Anticommutation bounds for Ising bonds with mixed axes on an 8-site fragment of the face-centred cubic lattice

With Pauli matrices X, Y, Z on 8 sites, H is the sum of
−XᵢXⱼ on i–j = 1–3, 4–5, 5–7
−3ZᵢZⱼ on i–j = 1–4, 2–4, 2–5, 3–4, 4–7, 5–6, 5–8, 6–8
Bound its lowest eigenvalue E₀.

Bounds, including those on the stars' eigenvalues, are rounded outwards (lower ones down, upper ones up). Percentages come from the printed bounds.

The 11 terms alone give E₀ ≥ −3×1 − 8×3 = −27. If strings P anticommute in pairs, (Σ cP)² = Σ c². Split H into such groups, and add up their minima:
  −X₁X₃ − 3Z₃Z₄ ≥ −√10
  −X₄X₅ − 3Z₂Z₄ ≥ −√10
  −X₅X₇ − 3Z₂Z₅ ≥ −√10
  the 5 terms left, one by one, ≥ −15
So E₀ ≥ −3×√10 − 5×3 ≥ −24.487.

Halving some terms between two groups does better:
  −0.5X₁X₃ − 3Z₁Z₄ ≥ −√9.25
  −0.5X₁X₃ − 3Z₃Z₄ ≥ −√9.25
  −0.5X₄X₅ − 3Z₂Z₄ ≥ −√9.25
  −0.5X₄X₅ − 3Z₄Z₇ ≥ −√9.25
  −0.5X₅X₇ − 3Z₅Z₆ ≥ −√9.25
  −0.5X₅X₇ − 3Z₅Z₈ ≥ −√9.25
  −3Z₂Z₅ ≥ −3
  −3Z₆Z₈ ≥ −3
So E₀ ≥ −6×√9.25 − 2×3 ≥ −24.249.

Or split H into stars, each with half of each of one site's bonds. Their lowest eigenvalues are at least −1.582 for {1,3,7}, −3 for {2,6,8}, −6.021 for {4} and −4.61 for {5}, so E₀ ≥ −24.377.

From above, take a stabilizer state with Z₁Z₄ = Z₂Z₄ = Z₂Z₅ = Z₃Z₄ = Z₄Z₇ = Z₅Z₆ = Z₅Z₈ = +1. Then Z₆Z₈ = Z₅Z₆·Z₅Z₈ = +1. The other 3 terms average 0, as each anticommutes with one of these (X₁X₃ with Z₁Z₄, X₄X₅ with Z₁Z₄, X₅X₇ with Z₂Z₅). So E₀ ≤ −8×3 = −24.

Diagonalization certifies −24.14851 ≤ E₀ ≤ −24.14850. Relative to that upper bound, the groups are 0.42% off, the stars 0.95% and the stabilizer state 0.61%. A moment bound minimizes ⟨H⟩ requiring only ⟨O†O⟩ ≥ 0, for O in the span of 1 and:
  the 24 single Paulis (25 moments after symmetry): no gain over −27
  the 11 terms, knowing only which anticommute (Lovász): E₀ ≥ −24.216, 0.28% off
  the terms, with their true products (36 moments): E₀ ≥ −24.216, 0.28% off
  + all strings on a site or bond (112 moments): E₀ ≥ −24.1553, 0.028% off
  + products of touching terms (140 moments, 0.1 s): E₀ ≥ −24.14851, <0.001% off
  + products of any two terms (214 moments, 0.2 s): E₀ ≥ −24.14851, <0.001% off

Uncertified means of each type of term:
term | Lovász | last relaxation | a ground state
XX | 0.143 | 0.099 | 0.099
ZZ | 0.991 | 0.994 | 0.994